Closed-walk bounds for the Kitaev model on a three-coordinated hexagonal net, K = (1, 2, 3)

Spins 1/2, with their three Pauli matrices Γ, sit on an infinite three-coordinated hexagonal net. Its 3D cell has twelve sites (A1 to A12), and A4(0,0,−1) is A4 shifted by (0,0,−1) cells. Each cell's 18 bonds form three symmetry classes:
class 1, K₁ = 1: A1–A4(0,0,−1), A2–A3, A5–A12, A6–A7, A8–A11, A9–A10 (making dimers)
class 2, K₂ = 2: A1–A2, A3–A4, A5–A6, A7–A12(0,0,−1), A8–A10(−1,0,0), A9–A11(1,0,1) (making dimers)
class 3, K₃ = 3: A1–A5, A2–A8, A3–A7(0,1,1), A4–A9, A6–A11(0,−1,0), A10–A12 (making dimers)
A site uses a different Γ for each of its bonds in H = Σ K ΓᵢΓⱼ. Bound the ground-state energy per site, e, without assuming a flux sector.

Bounds are rounded outwards (lower ones down, upper ones up). Gaps come from the printed bounds.

Kitaev's mapping turns H into free Majorana fermions with conserved bond signs uᵢⱼ = −uⱼᵢ = ±1. For the best signs, e = −⟨|ε|⟩/2, averaged over the eigenvalues ε of Mᵢⱼ = iKuᵢⱼ. Row sums show |ε| ≤ 6. The moments μₙ = ⟨εⁿ⟩ count closed walks, and odd loops cancel against their reverses. Let w₁, w₂ be the mean product of iu around these loops, from −1 (π flux) to 1:
w₁: A1–A2–A3–A4–A9–A10–A12–A5, six octagons a cell
w₂: A1–A2–A3–A4–A9–A10–A8(1,0,0)–A11(1,0,0)–A9(0,0,−1)–A4(0,0,−1), six decagons a cell
With ΣK² = 14 at A1,
  μ₂ = 14
  μ₄ = 294
  μ₆ = 7076
  μ₈ = 182182 + 864w₁
  μ₁₀ = 4888044 + 79920w₁ + 1440w₂
  μ₁₂ = 134903292 + 4742064w₁ + 176256w₂

Cauchy–Schwarz gives e ≥ −√μ₂/2 ≥ −1.8709. An even polynomial that touches t = |ε| from above at 2 and 5 uses more:
  5900 + 2211t² − 68t⁴ + t⁶ − 6860t = (t − 2)²(t − 5)²(59 + 14t + t²) ≥ 0.
Averaging gives 6860⟨|ε|⟩ ≤ 23938 for any flux. So e ≥ −11969/6860 > −1.7448.

For a trial sector, take u = 1 along each bond as listed, but −1 on A6–A7, A1–A2, A6(0,1,0)–A7(0,1,0) and A3(0,1,0)–A4(0,1,0), repeated by (1,2,0), (1,0,0) and (0,0,1). Then w₁ = −1 and w₂ = 1, and this sector has μ₄ = 294 and μ₆ = 7076. Hölder's inequality gives e ≤ −√(μ₂³/μ₄)/2 ≤ −1.5275, and polynomials under |ε| of degree 8, 12, 16, 20 and 32 give −1.6551, −1.6876, −1.6996, −1.7074 and −1.7144. An uncertified band sum is −1.7154.

Any even polynomial above |ε| on [0, 6] bounds e from below once every loop is given its worst flux. A linear program picks one of each degree, and Sturm's theorem checks it. The last two columns describe the uncertified optimum, and like the gap they use the loop relations.
degree | loop types | e ≥ | with loop relations | relative gap to −1.7144 | touches at t | w₁, w₂
2 | 0 | −1.8709 | −1.8709 | 9.1% | 3.7 | –
4 | 0 | −1.7899 | −1.7899 | 4.4% | 3.1, 6.0 | –
6 | 0 | −1.7427 | −1.7427 | 1.7% | 2.3, 5.0 | –
8 | 1 | −1.7341 | −1.7341 | 1.1% | 2.1, 4.7, 6.0 | −1
10 | 2 | −1.7239 | −1.7239 | 0.55% | 1.7, 3.8, 5.3 | −1, 1
12 | 2 | −1.7217 | −1.7217 | 0.43% | 1.5, 3.6, 5.2, 6.0 | −1, 1
14 | 9 | −1.7200 | −1.7198 | 0.31% | 1.4, 3.2, 4.7, 5.4 | −1, 1
16 | 15 | −1.7191 | −1.7190 | 0.27% | 1.4, 3.0, 4.3, 5.3, 6.0 | −1, 1
18 | 40 | −1.7185 | −1.7175 | 0.18% | 1.2, 2.5, 3.8, 5.0, 5.5 | −0.88, 1
20 | 116 | −1.7182 | −1.7170 | 0.15% | 1.1, 2.3, 3.6, 4.9, 5.4, 6.0 | −1, 1
The 3704 loop relations at degree 20 are among the linear inequalities that follow when two loops' signs fix that of a third.

The best lower bound is the table's entry for degree 20 with loop relations, from a separate polynomial that isn't printed. So −1.7170 ≤ e ≤ −1.7144. The 0.0026 between the bounds is too wide for this energy argument to fix the sign of w₁ or w₂.